Delsarte–Yudin bounds for 29 particles on a circle with the flat-topped repulsion exp(−r⁴)

N = 29 classical particles lie on the unit circle in ℝ², and r is the chord between two. The energy E sums exp(−r⁴) over all 406 pairs, and E₀ is its minimum. Particles may coincide.

Bounds are rounded outwards (lower ones down, upper ones up). Gaps and the slack on the trial come from the printed bounds, and shares of the slack are rounded so that they add up.

Write exp(−r⁴) as f(t), with t = x·y = 1 − r²/2. For a pair at the angle θ put P_k(t) = cos kθ. By the addition theorem, each structure factor S_k = 1 + (2/29) Σ_pairs P_k(t) is a sum of squares. For h = Σ c_k P_k,
E = 420.5 c₀ − 14.5 h(1) + Σ_pairs (f − h) + 14.5 Σ_(k≥1) c_k S_k,
so E₀ ≥ 420.5 c₀ − 14.5 h(1) if h ≤ f and c₁, c₂, … ≥ 0. Numerically f = 0.303 + 0.497 P₁ + 0.255 P₂ + 0.0428 P₃ − 0.0477 P₄ − 0.0434 P₅ − 0.0135 P₆ + … The negative P₄ term rules out h = f.

Linear programs find h, and interval arithmetic proves h ≤ f. The dual optimum (uncertified) gives a particle w partners at each contact point t, and its first negative S_k shows the least degree worth trying next.
degree | t (w) with w ≥ 0.01 | f(t) | lower bound | next S_k ≤ −0.002 (k ≤ 30) | seconds
1 | −0.036 (28) | 0.014 | 5.5 | S₂ = −27 | 0.04
2 | −1 (9), 0.321 (16.2), 1 (2.8) | 1×10⁻⁷, 0.158, 1 | 77.9 | S₃ = −19 | 0.03
3 | −0.875 (9.9), 0.167 (12.5), 1 (5.6) | 8×10⁻⁷, 0.062, 1 | 92.10 | S₆ = −10 | 0.04
6 | −1 (3.4), −0.778 (6.8), 0.176 (12.2), 1 (5.6) | 1×10⁻⁷, 3×10⁻⁶, 0.066, 1 | 92.50 | S₇ = −8.7 | 0.04
8 | −0.94 (7.6), −0.5 (3), 0.174 (11.7), 1 (5.7) | 3×10⁻⁷, 0.0001, 0.065, 1 | 92.99 | – | 0.06

The best of 300 descents puts the particles on 5 sites, to within r = 0.02: 4 sites holding 6 and 1 site holding 5. Pairs of sites lie at t = −0.833 (×2), −0.803 (×2), −0.771 (×1), 0.289 (×3), 0.339 (×2). Its S_k start 0.011, 0.021, 0.055, 0.26, 29, 0.080. Its verified energy gives 92.99 ≤ E₀ ≤ 94.74. Random positions average 122.98, so the correlation energy (the amount that the upper bound saves) is 28.24. Relative to the correlation energy, the gap is 316% at degree 1, 60% at 2, 9.3% at 3, 7.9% at 6 and 6.2% at 8.

A short certificate is exactly
h = 0.25557 + 0.4249 P₁ + 0.2325 P₂ + 0.0677 P₃ + 0.0101 P₆ + 0.0077 P₇ + 0.0015 P₈,
with h ≤ f proved on 13 subintervals. It has h(1) = 0.99997 against f(1) = 1, so E₀ ≥ 92.96. Its slack on the trial is 1.78. From unrounded values, the S_k supply 11.7% of that, including S₁ (3.9%), S₂ (4.0%) and S₃ (3.0%). The table shares out the rest, assigning the trial's pairs to the nearest local minimum of f − h.
t | P₁, P₂, P₃, P₆, P₇, P₈ | f | h | pairs | share of slack
−0.935 | −0.935, 0.748, −0.465, −0.568, 0.823, −0.971 | 3×10⁻⁷ | −0.00001 | 168 | 6.9%
−0.497 | −0.497, −0.506, 1, 1, −0.479, −0.524 | 0.00013 | 0.00008 | 0 | 0%
0.173 | 0.173, −0.94, −0.498, −0.503, −0.938, 0.179 | 0.06485 | 0.06472 | 168 | 81.3%
1 | 1, 1, 1, 1, 1, 1 | 1.00000 | 0.99997 | 70 | 0.1%

The same h gives E₀ ≥ 0.127785N² − 0.499985N for every N.
N | lower | trial's sites × occupancy | upper
27 | 79.65 | 3×7 + 1×6 | 81.33
28 | 86.18 | 4×7 | 87.59
29 | 92.96 | 4×6 + 1×5 | 94.74
30 | 100.00 | 2×8 + 2×7 | 102.11
31 | 107.30 | 3×8 + 1×7 | 109.39

Must particles come close? If all pairs have r ≥ r₀, h ≤ f is only needed there, and degree 30 gives E ≥ 93.05 for r₀ = 0.02, E ≥ 93.38 for r₀ = 0.05 and E ≥ 98.19 for r₀ = 0.1. The last exceeds the upper bound, so every ground state has a pair with r < 0.1.